Temple and Schur bounds for Fe₃ as a sulfide-bridged triangle

Site 1 is Fe³⁺ (s = 5/2); sites 2, 3 are Fe²⁺ (s = 2). H = Σ J Sᵢ·Sⱼ over 3 bonds (model values, cm⁻¹):
J = 180 on 1–3
J = 170 on 1–2
J = 50 on 2–3
Bound E(S), the lowest energy of total spin S, and find the ground state's spin.

Bounds are rounded outwards (lower ones down, upper ones up), and the squared elements w and the terms of Schur's sum are rounded up. Errors and differences come from the printed numbers.

With S(…) summing spins, H is H₀ = 50 S₂·S₃ + 170 S₁·S(2,3) plus V = 10 S₁·S₃. If S(2,3) has spin a, H₀ has Kambe's levels ε = −60 a(a+1) + 85 S(S+1) − 1043.75. Also 10 S₁·S₃ ≥ −10×2×(5/2 + 1) = −70.

By Weyl, a sector's nth level is at least its nth ε − 70; ρ is this bound for n = 2. Its first Kambe state has ⟨H⟩ = η ≥ E, where each bond of V adds J × projection factors × the dot product of the groups it joins. V's squared elements w to other states follow from 6j symbols, and only nonzero ones are listed. Temple gives E ≥ η − Σw/(ρ − η) if η < ρ. The Schur complement gives E ≥ L if L < ρ and Σ w/(ε − 70 − L) ≤ η − L.

S = 3/2, 4 multiplets: a = 4 at ε = −1925, 3 at −1445, 2 at −1085, 1 at −845.
  η = −1925 + 10×(1/2)×(−25/2) = −1987.5, and ρ = −1515.
  To a = 3 at −1445: w = 10²×135/112 < 120.54
  Temple: E ≥ −1987.5 − 120.54/472.5 ≥ −1987.756.
  Schur: L = −1987.755 works, as 120.54/472.755 ≤ 0.25498 ≤ 0.255.

S = 1/2, 2 multiplets: a = 3 at ε = −1700, 2 at −1340.
  η = −1700 + 10×(1/2)×(−10) = −1750, and ρ = −1410.
  To a = 2 at −1340: w = 10²×1 = 100
  Temple: E ≥ −1750 − 100/340 ≥ −1750.295.
  Schur: L = −1750.294 works, as 100/340.294 ≤ 0.2939 ≤ 0.294.

Diagonalization certifies −1987.741157 ≤ E(3/2) ≤ −1987.741156. Errors from that upper end, relative to η − E ≈ −1987.5 + 1987.741156 = 0.241156, with Schur and Ritz keeping the lowest Kambe states exactly:
  Weyl: ≥ −1995 (3010%)
  Temple: ≥ −1987.756 (6.2%)
  1 state: ≥ −1987.755 (5.7%), ≤ −1987.5 (100%)
  2 states: ≥ −1987.741167 (<0.01%), ≤ −1987.74095 (0.085%)
Second-order perturbation theory, −1987.5 − 120.54/480 ≈ −1987.7511, is too low by 4.1% of η − E.

For other spins Weyl gives E(5/2) ≥ −1570 from a = 4, E(7/2) ≥ −975 from a = 4, E(9/2) ≥ −210 from a = 4, and no less for the rest. So S = 3/2 is lowest, by between −1750.294 + 1987.741156 = 237.447156 and −1750 + 1987.741157 = 237.741157 cm⁻¹.